Closed-form bounds for a C₂₂H₁₆ hydrocarbon with four hexagons in the Hubbard model

The molecule is C₂₂H₁₆, with the SMILES C(=Cc1ccc2c(ccc3ccccc32)c1)c1ccccc1. Its 22 carbons, numbered in that order, have one π orbital each, and the 25 bonds are 1–2–…–15, 17–18–19–20–21–22, 1–17, 3–16, 6–15, 7–16, 10–15 and 17–22. The Hamiltonian is H = −t Σ hᵢⱼ + U Σ nᵢ↑nᵢ↓, where hᵢⱼ = Σσ (c†ᵢσ cⱼσ + h.c.) hops along a bond. Here t = 1 and U = 8, so energies are in units of t.

We bracket E₀, the lowest energy of this finite lattice model with 22 π electrons, from the bond graph and its spectrum. Working figures are rounded, while bounds come from interval arithmetic.

Bounds are rounded outwards (lower ones down, upper ones up), and working figures to the nearest. Gaps and percentages come from the printed bounds, and a percentage after “at least” is rounded down.

The graph is bipartite, with the 11 atoms 1, 3, 5, 7, 9, 11, 13, 15, 18, 20 and 22 on one sublattice and 11 on the other, so by Lieb's theorem the ground state has spin 0. Its adjacency matrix A has no zero eigenvalues, and the eigenvalues are ±x, where y = x² solves y¹¹ − 25y¹⁰ + 266y⁹ − … − 100 = 0. So x = 2.4527, 2.1725, 2.0142, 1.6321, 1.4703, 1.2812, 1.1498, 1, 0.9052, 0.6072 and 0.4795. Dropping the repulsion gives E₀ ≥ −2Σx ≥ −30.330.

At half filling the repulsion equals 4Σ(nᵢ − 1)². Give each atom all of its repulsion and half of each hop. Its d neighbours act as one orbital with hopping √d/2, so that star's lowest energy is 2 − √(4 + d). With 16 of degree 2 and six of degree 3, E₀ ≥ −16×0.4495 − 6×0.6458 = −11.0668.

Langer and Mattis's bound splits H − 44 by spin, into two copies of Tσ + 2Σsᵢ(nᵢσ − ½), where Tσ is one spin's hopping and sᵢ = 2nᵢ,−σ − 1 = ±1 is conserved. With s the diagonal matrix of those signs, each is at least −½tr√(A² + 4 − 2(As + sA)). Changing sign on one sublattice reverses only the last term, so by concavity it can be dropped:
E₀ ≥ 44 − tr√(A² + 4) ≈ 44 − 2(3.1648 + 2.9529 + 2.8385 + 2.5814 + 2.4823 + 2.3752 + 2.3070 + 2.2361 + 2.1953 + 2.0901 + 2.0567) = −10.5606, and the certified bound is E₀ ≥ −10.561.

For upper bounds, let the two spins fill the negative levels of −A with opposite staggered potentials ±Δ. At Δ = 3.7, with ω = √(x² + Δ²), each eigenvalue ±x contributes −x²/ω to the hopping energy and Δ/ω to the total staggered moment.

x | eigenvalues | ω | x²/ω | Δ/ω
2.4527 | 2 | 4.4391 | 1.3552 | 0.8335
2.1725 | 2 | 4.2907 | 1.1000 | 0.8623
2.0142 | 2 | 4.2127 | 0.9630 | 0.8783
1.6321 | 2 | 4.0440 | 0.6587 | 0.9149
1.4703 | 2 | 3.9814 | 0.5430 | 0.9293
1.2812 | 2 | 3.9155 | 0.4192 | 0.9450
1.1498 | 2 | 3.8745 | 0.3412 | 0.9550
1.0000 | 2 | 3.8328 | 0.2609 | 0.9654
0.9052 | 2 | 3.8091 | 0.2151 | 0.9714
0.6072 | 2 | 3.7495 | 0.0983 | 0.9868
0.4795 | 2 | 3.7309 | 0.0616 | 0.9917

The hopping energy is −12.0324, and the moment per atom is m = 0.93033. Each atom's double occupancy is (1 − mᵢ²)/4, and uneven moments only lower the total, so this spin-density wave's repulsion is at most 44(1 − m²) ≈ 5.9174, and E₀ ≤ −6.114. A self-consistent unrestricted determinant reaches −6.121, with |n↑ − n↓| = 0.94 (1, 2, 4, 5, 8, 9, 11, 12, 13, 14, 16, 18, 19, 20, 21, 22) and 0.91 (3, 6, 7, 10, 15, 17) on the atoms in brackets.

A product of singlets puts the six-electron ground state on the hexagons {3, 4, 5, 6, 7, 16}, {10, 11, 12, 13, 14, 15} and {17, 18, 19, 20, 21, 22} (at most −2.0481 each) and the two-electron one on 1–2 and 8–9 (4 − √20 = −0.4721 each). The other five bonds average to zero, so E₀ ≤ −7.088.

With the product of singlets, −10.561 ≤ E₀ ≤ −7.088, a gap of 49% of that state's binding energy from separate atoms. A matrix-product state of bond dimension 200 reaches −7.983, so at least 25% of that gap is on the upper side. The ground state is also a trial state at any other U′, with energy E₀ + (U′ − 8)D, where D = Σ⟨nᵢ↑nᵢ↓⟩. Langer and Mattis's bound is −16.346 at U′ = 4 and −5.193 at U′ = 18.5, so (−5.193 + 7.983)/10.5 ≤ D ≤ (−7.983 + 16.346)/4. The mean double occupancy D/22 therefore lies between 0.012 and 0.096.